Six neutrons in the 0g9/2 shell with a schematic force: bounds on the lowest I = 2 level

Six neutrons occupy one j = 9/2 orbit, a finite basis of 10 states. In MeV,
H = 2 n₀ − n₂ − 2 n₄ − 3 n₆ + 2 n₈,
where n_J counts the pairs of angular momentum J = 0, 2, …, 8. Bound E, the lowest of the two levels with total spin I = 2.

After allowing for any numerical error, bounds are rounded outwards (lower ones down, upper ones up). Gaps and percentages come from the printed numbers.

⟨H⟩ depends only on the mean n_J ≥ 0, so minimizing it under any conditions that every state obeys bounds E from below. There are 6·5/2 = 15 pairs, so E ≥ 15·(−3) = −45. Written as a sum over pairs, I² fixes X = 6 n₂ + 20 n₄ + 42 n₆ + 72 n₈ at I(I + 1) + 6·4·j(j + 1) = 6 + 594 = 600. These sum rules give −43.64, at n₄ = 15/11 and n₆ = 150/11.

The square of the rank-k multipole operator (k = 2, …, 9) can't be negative. Recoupled into pairs, it is G_k = 6 + 2 Σ R_k(J) n_J ≥ 0, with R_k(J) = −10{9/2 9/2 J; 9/2 9/2 k} (a 6j symbol). The four holes form pairs too. In a channel of w = 2J + 1 states, reordering the operators counts h_J = n_J + w(1 − 2·6/10) ≥ 0 of them, so n₀ ≥ 1/5, n₂ ≥ 1, n₄ ≥ 9/5, n₆ ≥ 13/5 and n₈ ≥ 17/5. With v particles unpaired (the seniority), the quasi-spin Casimir gives n₀ = (6 − v)(6 − v)/20. The levels divide into 1 with v = 2 and 1 with v = 4, so n₀ ≤ 4/5.

Of these 14 inequalities the minimum violates seven. Each step imposes the violated one that raises the bound most. Only the closest runners-up are named.
1. Imposing n₈ ≥ 17/5 gives E ≥ −22.00, at n₄ = 6, n₆ = 28/5 and n₈ = 17/5. In its place, G₂ (which was −7.2) would give −25.60, G₆ (which was −4.6) would give −33.56 and G₇ (which was −2.6) would give −38.40.
2. Imposing n₀ ≥ 1/5 gives E ≥ −21.39, at n₀ = 1/5, n₄ = 309/55, n₆ = 318/55 and n₈ = 17/5. In its place, n₂ ≥ 1 would give −21.64, G₂ (which was −0.48) would give −21.73 and G₇ (which was −0.46) would give −21.89.
3. Imposing n₂ ≥ 1 gives E ≥ −21.02, at n₀ = 1/5, n₂ = 1, n₄ = 219/55, n₆ = 353/55 and n₈ = 17/5. In its place, G₇ (which was −0.77) would give −21.19.
Now all 14 hold. The linear program's multipliers give a certificate, in which no term after the first is negative in this sector. Using Σ n_J = 15,
H = −1156/55 + (70/11) h₈ + (34/11) h₀ + (4/11) h₂ − (1/22) (X − 600) ≥ −1156/55.
Leaving out one group at a time, the linear program falls to −23.16 without the hole pairs, and can spare seniority, the even-rank G_k or the odd-rank G_k.

Trial states in this sector bound E from above. The one of seniority 2, with n_J ≈ 0.80, 2.43, 3.02, 3.49, 5.25, gives E ≤ −6.84. One of greatest G₂, with n_J ≈ 0.76, 2.36, 3.38, 3.12, 5.38, gives E ≤ −6.22. The best I = 2 vector in 16 determinants (20 ms), with n_J ≈ 0.25, 2.44, 3.06, 4.71, 4.53, gives E ≤ −13.13. The best vector's excess of 7.89 MeV over −21.02 comes from the certificate's terms (multiplier times value in the unrounded state), led by (70/11)·1.13 for h₈ (91%), (4/11)·1.44 for h₂ (7%) and (34/11)·0.0546 for h₀ (2%).

For O of the form a†a†a† (T1) or a†a†a (T2), the three-body terms of O†O + OO† ≥ 0 cancel, which leaves 22 matrix conditions on the n_J, of size ≤ 5. Step 3 violates seven, above all T2 at rank 13/2. That one implies −159 n₀ + 298 n₂ − 23 n₄ − 56 n₆ + 26 n₈ ≥ 0, where step 3 has −96, and this cut alone gives −20.91. With all 22, a minimum (uncertified) has n_J ≈ 0.33, 1.42, 3.20, 6.54, 3.51.
conditions | E ≥ | gap | time
sum rules | −43.64 | 684% | <1 ms
linear program | −21.02 | 177% | 1 ms
+ T1 | −20.88 | 174% | 20 ms
+ T2 | −19.79 | 149% | 40 ms
Gaps to the upper bound are shares of the 4.46 MeV of binding below −8.67, the mean energy of all states. So −19.79 ≤ E ≤ −13.13 MeV, with the lower bound from the T2 row, whose own certificate isn't printed.

Adding ⟨H⟩ ≤ −13.13 and extremizing each n_J encloses its mean in the true lowest state.
J | linear program | + T1, T2
0 | 0.20 to 0.80 | 0.20 to 0.80
2 | 1.00 to 3.05 | 1.00 to 2.67
4 | 1.80 to 5.68 | 2.09 to 5.14
6 | 3.48 to 7.37 | 3.86 to 6.78
8 | 3.40 to 4.64 | 3.48 to 4.61